An angle-dependent inverse-square term in three dimensions

(a) In polar coordinates in three dimensions, let K = −∇² − 4/r + V(θ)/r² with V = 2 + (1/2) cos θ − 4 cos²θ (ħ²/2m = 1). Decide whether K is bounded below on states with L_z = 2, and if so enclose its lowest energy E₀ there.
(b) As in (a), with V = 2 + cos θ − 4 cos²θ.
(c) As in (a), with V = 2 + 4 cos θ − 4 cos²θ.

Bounds are rounded outwards (lower ones down, upper ones up). Gaps and percentages come from the rounded numbers as printed.

(a) Let Λ be the lowest level with L_z = 2 of the angular operator H = L² + V. The radial problem has Λ/r², so by Hardy's inequality K is bounded below in this sector if Λ > −1/4, and not if Λ < −1/4. Writing ψ = f(θ) sin²θ e^(2iϕ) turns H into −Δ + V on f, where Δf = f″ + 5f′ cot θ, with weight sin⁵θ, and V gains the constant 6. With c = cos θ ∈ [−1, 1] and the constant 6 included, V = −4c² + c/2 + 8.

For real W(θ), integrating ‖f′ + Wf‖² by parts gives H = A†A + U, with A = d/dθ + W and U = V + div W − W², where div W = W′ + 5W cot θ. As A†A ≥ 0, Λ ≥ inf U, and a number lies under U if the difference can be written with no negative term. With W = ac sin θ, U = a²c⁴ + (−a² + 7a − 4)c² + c/2 + 8 − a, and inf U is largest near a = 0.704. For W = (2c/3) sin θ,
  div W = 14c²/3 − 2/3 and W² = 4c²/9 − 4c⁴/9
  U = 4c⁴/9 + 2c²/9 + c/2 + 22/3
  U − 179/25 = 4c⁴/9 + 2c²/9 + c/2 + 13/75 = (4/9)(c² − 1/4)² + (4/9)(c + 9/16)² + 71/14400 ≥ 0
so Λ ≥ 179/25 = 7.16.

Take f = 1 − c/6 + c²/3, so that f′ = (1/6 − 2c/3) sin θ. Averaging over the normalized measure, ⟨cⁿ⁺²⟩/⟨cⁿ⟩ = (n + 1)/(n + 7) and odd moments vanish, so ⟨c²⟩ = 1/7, ⟨c⁴⟩ = 1/21 and ⟨c⁶⟩ = 5/231. Then
  norm = ⟨c⁴/9 − c³/9 + 25c²/36 − c/3 + 1⟩ = 1/189 + 25/252 + 1 = 835/756
  kinetic = ⟨−4c⁴/9 + 2c³/9 + 5c²/12 − 2c/9 + 1/36⟩ = −4/189 + 5/84 + 1/36 = 25/378
  potential = ⟨−4c⁶/9 + c⁵/2 − 35c⁴/18 + 19c³/24 + 25c²/18 − 13c/6 + 8⟩ = −20/2079 − 5/54 + 25/126 + 8 = 16832/2079
and Λ ≤ (25/378 + 16832/2079)/(835/756) = 67878/9185 < 7.39010.

So K is bounded below in this sector. Its Friedrichs extension has E₀ = −16/(1 + 2√(Λ + 1/4))², which increases with Λ: E₀ ≥ −16/(1 + 2√(741/100))² > −0.38528 and E₀ ≤ −16/(1 + 2√(280697/36740))² < −0.37544.

So −0.38528 ≤ E₀ ≤ −0.37544, a gap of 2.6% of the binding energy. Numerically (uncertified) E₀ ≈ −0.375554. On the same scale the lower bound misses it by 2.6%, and the upper by 0.030%.

(b) With c = cos θ ∈ [−1, 1] and the constant 6 included, V = −4c² + c + 8.

With W = ac sin θ, U = a²c⁴ + (−a² + 7a − 4)c² + c + 8 − a, and inf U is largest near a = 0.801. For W = (3c/4) sin θ,
  div W = 21c²/4 − 3/4 and W² = 9c²/16 − 9c⁴/16
  U = 9c⁴/16 + 11c²/16 + c + 29/4
  U − 139/20 = 9c⁴/16 + 11c²/16 + c + 3/10 = (9/16)(c² − 1/3)² + (17/16)(c + 8/17)² + 3/1360 ≥ 0
so Λ ≥ 139/20 = 6.95.

Take f = 1 − c/4, so that f′ = (1/4) sin θ. Averaging over the normalized measure, ⟨cⁿ⁺²⟩/⟨cⁿ⟩ = (n + 1)/(n + 7) and odd moments vanish, so ⟨c²⟩ = 1/7 and ⟨c⁴⟩ = 1/21. Then
  norm = ⟨c²/16 − c/2 + 1⟩ = 1/112 + 1 = 113/112
  kinetic = ⟨−c²/16 + 1/16⟩ = −1/112 + 1/16 = 3/56
  potential = ⟨−c⁴/4 + 33c³/16 − 4c² − 3c + 8⟩ = −1/84 − 4/7 + 8 = 89/12
and Λ ≤ (3/56 + 89/12)/(113/112) = 2510/339 < 7.4042.

So K is bounded below in this sector. Its Friedrichs extension has E₀ = −16/(1 + 2√(Λ + 1/4))², which increases with Λ: E₀ ≥ −16/(1 + 2√(36/5))² > −0.3948 and E₀ ≤ −16/(1 + 2√(10379/1356))² < −0.3748.

So −0.3948 ≤ E₀ ≤ −0.3748, a gap of 5.3% of the binding energy. Numerically (uncertified) E₀ ≈ −0.37651. On the same scale the lower bound misses it by 4.9%, and the upper by 0.45%.

(c) With c = cos θ ∈ [−1, 1] and the constant 6 included, V = −4c² + 4c + 8.

With W = (bc + a) sin θ, U = b²c⁴ + 2abc³ + (a² − b² + 7b − 4)c² + (−2ab + 6a + 4)c − a² − b + 8, and inf U is largest near a = −0.732 and b = 0.537. For W = (11c/20 − 29/40) sin θ,
  div W = 77c²/20 − 87c/20 − 11/20 and W² = −121c⁴/400 + 319c³/400 − 357c²/1600 − 319c/400 + 841/1600
  U = 121c⁴/400 − 319c³/400 + 117c²/1600 + 179c/400 + 11079/1600
  U − 681/100 = (c + 3/8)²[(1 − c)(231/320 − 121c/400) + 1871/25600] + (1/256)(c − 239/400)² + 761/640000 ≥ 0
so Λ ≥ 681/100 = 6.81.

Take f = 1 − 3c/4 + c²/2, so that f′ = (3/4 − c) sin θ. Averaging over the normalized measure, ⟨cⁿ⁺²⟩/⟨cⁿ⟩ = (n + 1)/(n + 7) and odd moments vanish, so ⟨c²⟩ = 1/7, ⟨c⁴⟩ = 1/21 and ⟨c⁶⟩ = 5/231. Then
  norm = ⟨c⁴/4 − 3c³/4 + 25c²/16 − 3c/2 + 1⟩ = 1/84 + 25/112 + 1 = 415/336
  kinetic = ⟨−c⁴ + 3c³/2 + 7c²/16 − 3c/2 + 9/16⟩ = −1/21 + 1/16 + 9/16 = 97/168
  potential = ⟨−c⁶ + 4c⁵ − 29c⁴/4 + 25c³/4 + 5c²/2 − 8c + 8⟩ = −5/231 − 29/84 + 5/14 + 8 = 2461/308
and Λ ≤ (97/168 + 2461/308)/(415/336) = 31666/4565 < 6.93670.

So K is bounded below in this sector. Its Friedrichs extension has E₀ = −16/(1 + 2√(Λ + 1/4))², which increases with Λ: E₀ ≥ −16/(1 + 2√(353/50))² > −0.40133 and E₀ ≤ −16/(1 + 2√(131229/18260))² < −0.39535.

So −0.40133 ≤ E₀ ≤ −0.39535, a gap of 1.5% of the binding energy. Numerically (uncertified) E₀ ≈ −0.395834. On the same scale the lower bound misses it by 1.4%, and the upper by 0.12%.